Casimir bounds for Mn₇ as a sawtooth chain of 3 triangles

Sites 1, 2, 6, 7 are Mn³⁺ (s = 2); sites 3, 4, 5 are Mn⁴⁺ (s = 3/2). H = Σ J Sᵢ·Sⱼ over 9 bonds (model values, cm⁻¹):
J = 30 on 2–3, 5–6
J = 20 on 1–3, 5–7
J = −20 on 3–4, 4–5
J = 10 on 1–2, 3–5, 6–7
Bound E₀, the lowest of its 40,000 energies, by splitting H into solvable pieces.

Bounds are rounded outwards (lower ones down, upper ones up). Gaps, the slack and its shares come from the printed numbers.

If H is a sum of pieces, E₀ is at least the sum of their lowest eigenvalues. S(A) sums the spins on the sites A, so S(A)² = Σ s(s+1) + 2Σ Sᵢ·Sⱼ. Two such spins of sizes a and b, coupled to c (written a ⊗ b → c), have S(A)·S(B) = [c(c+1) − a(a+1) − b(b+1)]/2. Images are under (1 7)(2 6)(3 5).

Minimizing each bond, E₀ ≥ −2×10×2×(2 + 1) − 2×20×(3/2)×(2 + 1) − 2×30×(3/2)×(2 + 1) − 2×20×(3/2)×(3/2) − 10×(3/2)×(3/2 + 1) = −697.5. That would need S₃·S(1,2,5) = −2×4.5 − 3.75 = −12.75, below its minimum −9.75.

A star is a site with some of its neighbours. A linear program shares the couplings among stars:
  5 S₃·S(1,2,5) ≥ −5×(3/2)×(11/2 + 1) = −48.75; likewise S₅·S(3,6,7)
  10 S₂·S(1,3) ≥ −10×2×(7/2 + 1) = −90; likewise S₆·S(5,7)
  15 S₃·S(1,2) ≥ −15×(3/2)×(4 + 1) = −112.5; likewise S₅·S(6,7)
  −20 S₃·S₄ ≥ −20×(3/2)×(3/2) = −45; likewise S₄·S₅
Pairs in several pieces get their full J: 15 + 5 = 20 on 1–3; 15 + 10 + 5 = 30 on 2–3; 2×5 = 10 on 3–5 (and pairs equivalent by symmetry). So E₀ ≥ −2×48.75 − 2×90 − 2×112.5 − 2×45 = −592.5. No weights do better: ⟨Sᵢ·Sⱼ⟩ = −4.5 on 1–2, 2–3, 5–6, 6–7; −3 on 1–3, 5–7; 2.25 on 3–4, 4–5; −2.25 on 3–5 obeys all such inequalities at this energy. But it makes S(1,2,3)² = 15.75 + 2×(−2×4.5 − 3) = −8.25, below its minimum 0.75.

Adding triangles:
  5 S₃·S(1,2,5) ≥ −5×(3/2)×(11/2 + 1) = −48.75; likewise S₅·S(3,6,7)
  5 S(1,2,3)² ≥ 5×(1/2)×(3/2) = 3.75; likewise S(5,6,7)²
  5 S₃·S(1,2) ≥ −5×(3/2)×(4 + 1) = −37.5; likewise S₅·S(6,7)
  10 S₂·S₃ ≥ −10×(3/2)×(2 + 1) = −45; likewise S₅·S₆
  −20 S₃·S₄ ≥ −20×(3/2)×(3/2) = −45; likewise S₄·S₅
Pairs in several pieces get their full J: 10 + 2×5 = 20 on 1–3; 2×10 + 2×5 = 30 on 2–3; 2×5 = 10 on 3–5 (and pairs equivalent by symmetry). Subtract the squares' s(s+1) terms, 10×3.75 + 20×6 = 157.5. So E₀ ≥ −2×48.75 + 2×3.75 − 2×37.5 − 2×45 − 2×45 − 157.5 = −502.5.

S(A)², S(B)² and S(A)·S(B) commute, so mixed pieces are solvable too, bonded or not:
  20 S₃·S(1,2) + 5 S(1,2)² is least at 3/2 ⊗ 3 → 3/2: 20×(−6) + 5×12 = −60 [2 images]
  −20 S₄·S(3,5) + 5 S(3,5)² is least at 3/2 ⊗ 3 → 9/2: −20×4.5 + 5×12 = −30
  10 S₂·S₃ ≥ −10×(3/2)×(2 + 1) = −45; likewise S₅·S₆
Pairs in several pieces get their full J: 20 + 10 = 30 on 2–3 (and pairs equivalent by symmetry). Subtract the squares' s(s+1) terms, 10×3.75 + 20×6 = 157.5. So E₀ ≥ −2×60 − 30 − 2×45 − 157.5 = −397.5.

Any state's mean energy bounds E₀ from above. A collinear state with 3, 4, 5 down frustrates 1–2, 3–5, 6–7 and gives −2×90 − 2×60 − 2×45 + 22.5 + 2×40 = −287.5. In a coupled state Sᵢ acts as gᵢS(A) (projection theorem), with g = 1 at first. Joining A to B adds the energy K times the product S(A)·S(B), where K = Σ J gᵢgⱼ over the bonds between them:
  S₁ with S₂, 2 ⊗ 2 → 3: product (12 − 6 − 6)/2 = 0, K = 10, energy 0; g scales by 1/2 and 1/2.
  S₆ with S₇, 2 ⊗ 2 → 3: product (12 − 6 − 6)/2 = 0, K = 10, energy 0; g scales by 1/2 and 1/2.
  S₅ with S(6,7), 3/2 ⊗ 3 → 3/2: product (3.75 − 3.75 − 12)/2 = −6, K = 30×(1/2) + 20×(1/2) = 25, energy −150; g scales by (3.75 − 6)/3.75 = −3/5 and 8/5.
  S(1,2) with S₃, 3 ⊗ 3/2 → 3/2: product (3.75 − 12 − 3.75)/2 = −6, K = 20×(1/2) + 30×(1/2) = 25, energy −150; g scales by (12 − 6)/3.75 = 8/5 and −3/5.
  S(1,2,3) with S(5,6,7), 3/2 ⊗ 3/2 → 3: product (12 − 3.75 − 3.75)/2 = 2.25, K = 10×(−3/5)×(−3/5) = 3.6, energy 8.1; g scales by 1/2 and 1/2.
  S(1,2,3,5,6,7) with S₄, 3 ⊗ 3/2 → 3/2: product (3.75 − 12 − 3.75)/2 = −6, K = −2×20×(−3/10) = 12, energy −72.
So E₀ ≤ −2×150 + 8.1 − 72 = −363.9, with S = 3/2.

method | certified E₀ | relative gap to −371.85
9 bonds | ≥ −697.50 | 88%
+ 27 stars | ≥ −592.50 | 59%
+ 3 triangles | ≥ −502.50 | 35%
5 pieces as above | ≥ −397.50 | 6.9%
SDP, ⟨O†O⟩ ≥ 0 for O linear in the spins (12 moments, <0.1 s) | ≥ −467.51 | 26%
SDP, O quadratic (135 moments, <0.1 s) | ≥ −375.00 | 0.85%
collinear | ≤ −287.50 | 23%
coupled | ≤ −363.90 | 2.1%
diagonalization (blocks ≤ 772, 0.4 s) | −371.86 to −371.85 | 0

Uncertified ⟨Sᵢ·Sⱼ⟩, averaged over images, in the ground state (coupled state in brackets): −0.22 (0.00) on 1–2, −2.23 (−3.00) on 1–3, −3.54 (−3.00) on 2–3, 1.89 (1.80) on 3–4, 0.99 (0.81) on 3–5. The last split's slack, −371.85 + 397.5 = 25.65, divides among its pieces by how far their means in that state (from unrounded correlations) exceed their minima:
piece | mean | minimum | share with images
10 S₂·S₃ | −35.4 | −45 | 75%
20 S₃·S(1,2) + 5 S(1,2)² | −57.7 | −60 | 18%
−20 S₄·S(3,5) + 5 S(3,5)² | −28.1 | −30 | 7%

Diagonalization finds S = 3/2 for the ground state. It puts other total spins, led by 1/2, above −369.16, so at least 2.69 cm⁻¹ higher.